Casimir bounds for a Heisenberg magnet on a graph of nine sites and ten bonds

Site i has spin sᵢ and spin vector Sᵢ (ħ = 1). Enclose the lowest eigenvalue E₀ of
  (a) H = 4S₁·S₂ + S₂·S₃ + 2S₂·S₄ + S₃·S₅ + 4S₄·S₅ + S₄·S₆ + S₄·S₇ + 4S₅·S₈ + 2S₆·S₉ + 2S₇·S₉, with all spins 1/2
  (b) H = 3S₁·S₂ − S₂·S₃ + S₂·S₄ + 3S₃·S₅ + 3S₄·S₅ + S₄·S₆ − S₄·S₇ + 3S₅·S₈ + S₆·S₉ + 3S₇·S₉, with all spins 1/2

Bounds are rounded outwards (lower ones down, upper ones up). Percentages come from the rounded numbers as printed.

(a) Giving each term its own lowest eigenvalue, E₀ ≥ −33/2. Larger blocks can do better, and the addition of angular momenta solves some of them.

If the spins of two groups of sites add up to p ≥ q, the scalar product of their spin vectors is at least −q(p + 1). Allowing stars (a site with some of its neighbours), write H as the sum of the left sides in
  3S₁·S₂ ≥ −3·(1/2)·(3/2) = −9/4
  S₅·S₈ ≥ −(1/2)·(3/2) = −3/4
  S₂·(S₁ + S₃ + S₄) ≥ −(1/2)·(5/2) = −5/4
  S₄·(S₂ + S₅ + S₆ + S₇) ≥ −(1/2)·3 = −3/2
  2S₅·(S₄ + S₈) ≥ −2·(1/2)·2 = −2
  S₅·(S₃ + S₄ + S₈) ≥ −5/4
  2S₉·(S₆ + S₇) ≥ −2
The shared terms add up: 3 + 1 = 4 for S₁·S₂; 1 + 2 + 1 = 4 for S₅·S₈, S₄·S₅; 1 + 1 = 2 for S₂·S₄. So E₀ ≥ −11. Allowing bipartite blocks (two groups with every bond between them) gains nothing.

For an upper bound, take 3a + 2b + 3c + 2d, where a = (1,2)(4,6)(5,8)(7,9), b = (1,2)(4,5)(6,9)(7,8), c = (1,2)(4,7)(5,8)(6,9), d = (1,2)(4,5)(6,8)(7,9) are products of singlets (↑↓ − ↓↑)/√2, with the free spin up. Between two of them, Sᵢ·Sⱼ is −3/4 or 3/4 times the overlap if their bonds link i to j in an odd or even number of steps, and otherwise 0. So
  ⟨a|H|a⟩ = (3/4)(−4 − 1 − 4 − 2) = −33/4
  ⟨a|b⟩ = 1/4, ⟨a|H|b⟩ = (3/16)(−4 − 4 − 1 − 1 − 4 − 2 − 2) = −27/8
  ⟨a|c⟩ = 1/2, ⟨a|H|c⟩ = (3/8)(−4 − 1 − 1 − 4 − 2 − 2) = −21/4
  ⟨a|d⟩ = 1/2, ⟨a|H|d⟩ = (3/8)(−4 − 4 − 1 − 4 − 2) = −45/8
  ⟨b|H|b⟩ = (3/4)(−4 − 4 − 2) = −15/2
  ⟨b|c⟩ = 1/2, ⟨b|H|c⟩ = (3/8)(−4 − 4 − 1 − 4 − 2) = −45/8
  ⟨b|d⟩ = 1/2, ⟨b|H|d⟩ = (3/8)(−4 − 4 − 2 − 2) = −9/2
  ⟨c|H|c⟩ = (3/4)(−4 − 1 − 4 − 2) = −33/4
  ⟨c|d⟩ = 1/4, ⟨c|H|d⟩ = (3/16)(−4 − 4 − 1 − 1 − 4 − 2 − 2) = −27/8
  ⟨d|H|d⟩ = (3/4)(−4 − 4 − 2) = −15/2
and ⟨H⟩ = [9·(−33/4) + 12·(−27/8) + 18·(−21/4) + 12·(−45/8) + 4·(−15/2) + 12·(−45/8) + 8·(−9/2) + 9·(−33/4) + 12·(−27/8) + 4·(−15/2)]/[9 + 12·(1/4) + 18·(1/2) + 12·(1/2) + 4 + 12·(1/2) + 8·(1/2) + 9 + 12·(1/4) + 4] = −185/19 ≤ −9.7368.

Hence −11 ≤ E₀ ≤ −9.7368, a gap of 13% of the trial energy's depth below the spectrum's mean (at 0). Numerically (uncertified) E₀ ≈ −10.0242, so the lower bound has 77% of the slack.

(b) Term by term, E₀ ≥ −14.

Allowing stars, write H as the sum of the left sides in
  −S₂·S₃ ≥ −1/4
  −S₄·S₇ ≥ −1/4
  3S₁·S₂ ≥ −9/4
  2S₇·S₉ ≥ −2·(1/2)·(3/2) = −3/2
  S₄·(S₂ + S₆) ≥ −(1/2)·2 = −1
  3S₅·(S₃ + S₄ + S₈) ≥ −3·(1/2)·(5/2) = −15/4
  S₉·(S₆ + S₇) ≥ −1
Here 2 + 1 = 3 for S₇·S₉. So E₀ ≥ −10. Allowing bipartite blocks gains nothing.

For an upper bound, take −2a + 3b − 3c − 2d, where a = (1,2)(3,4)(5,8)(7,9), b = (1,2)(3,5)(4,6)(7,9), c = (1,2)(4,6)(5,8)(7,9), d = (1,2)(4,5)(6,8)(7,9). So
  ⟨a|H|a⟩ = (3/4)(−3 − 3 − 3) = −27/4
  ⟨a|b⟩ = 1/4, ⟨a|H|b⟩ = (3/16)(−3 − 3 + 3 − 1 − 3 − 3) = −15/8
  ⟨a|c⟩ = −1/2, ⟨a|H|c⟩ = (−3/8)(−3 − 1 − 3 − 3) = 15/4
  ⟨a|d⟩ = −1/4, ⟨a|H|d⟩ = (−3/16)(−3 + 3 − 3 − 1 − 3 − 3) = 15/8
  ⟨b|H|b⟩ = (3/4)(−3 − 3 − 1 − 3) = −15/2
  ⟨b|c⟩ = −1/2, ⟨b|H|c⟩ = (−3/8)(−3 − 3 − 1 − 3 − 3) = 39/8
  ⟨b|d⟩ = −1/4, ⟨b|H|d⟩ = (−3/16)(−3 − 3 − 3 − 1 − 3 − 3) = 3
  ⟨c|H|c⟩ = (3/4)(−3 − 1 − 3 − 3) = −15/2
  ⟨c|d⟩ = 1/2, ⟨c|H|d⟩ = (3/8)(−3 − 3 − 1 − 3 − 3) = −39/8
  ⟨d|H|d⟩ = (3/4)(−3 − 3 − 3) = −27/4
and ⟨H⟩ = [4·(−27/4) − 12·(−15/8) + 12·(15/4) + 8·(15/8) + 9·(−15/2) − 18·(39/8) − 12·3 + 9·(−15/2) + 12·(−39/8) + 4·(−27/4)]/[4 − 12·(1/4) + 12·(−1/2) + 8·(−1/4) + 9 − 18·(−1/2) − 12·(−1/4) + 9 + 12·(1/2) + 4] = −35/4 = −8.75.

Hence −10 ≤ E₀ ≤ −8.75, a gap of 14% of the trial energy's depth below the spectrum's mean (at 0). Numerically E₀ ≈ −8.8289, so the lower bound has 94% of the slack.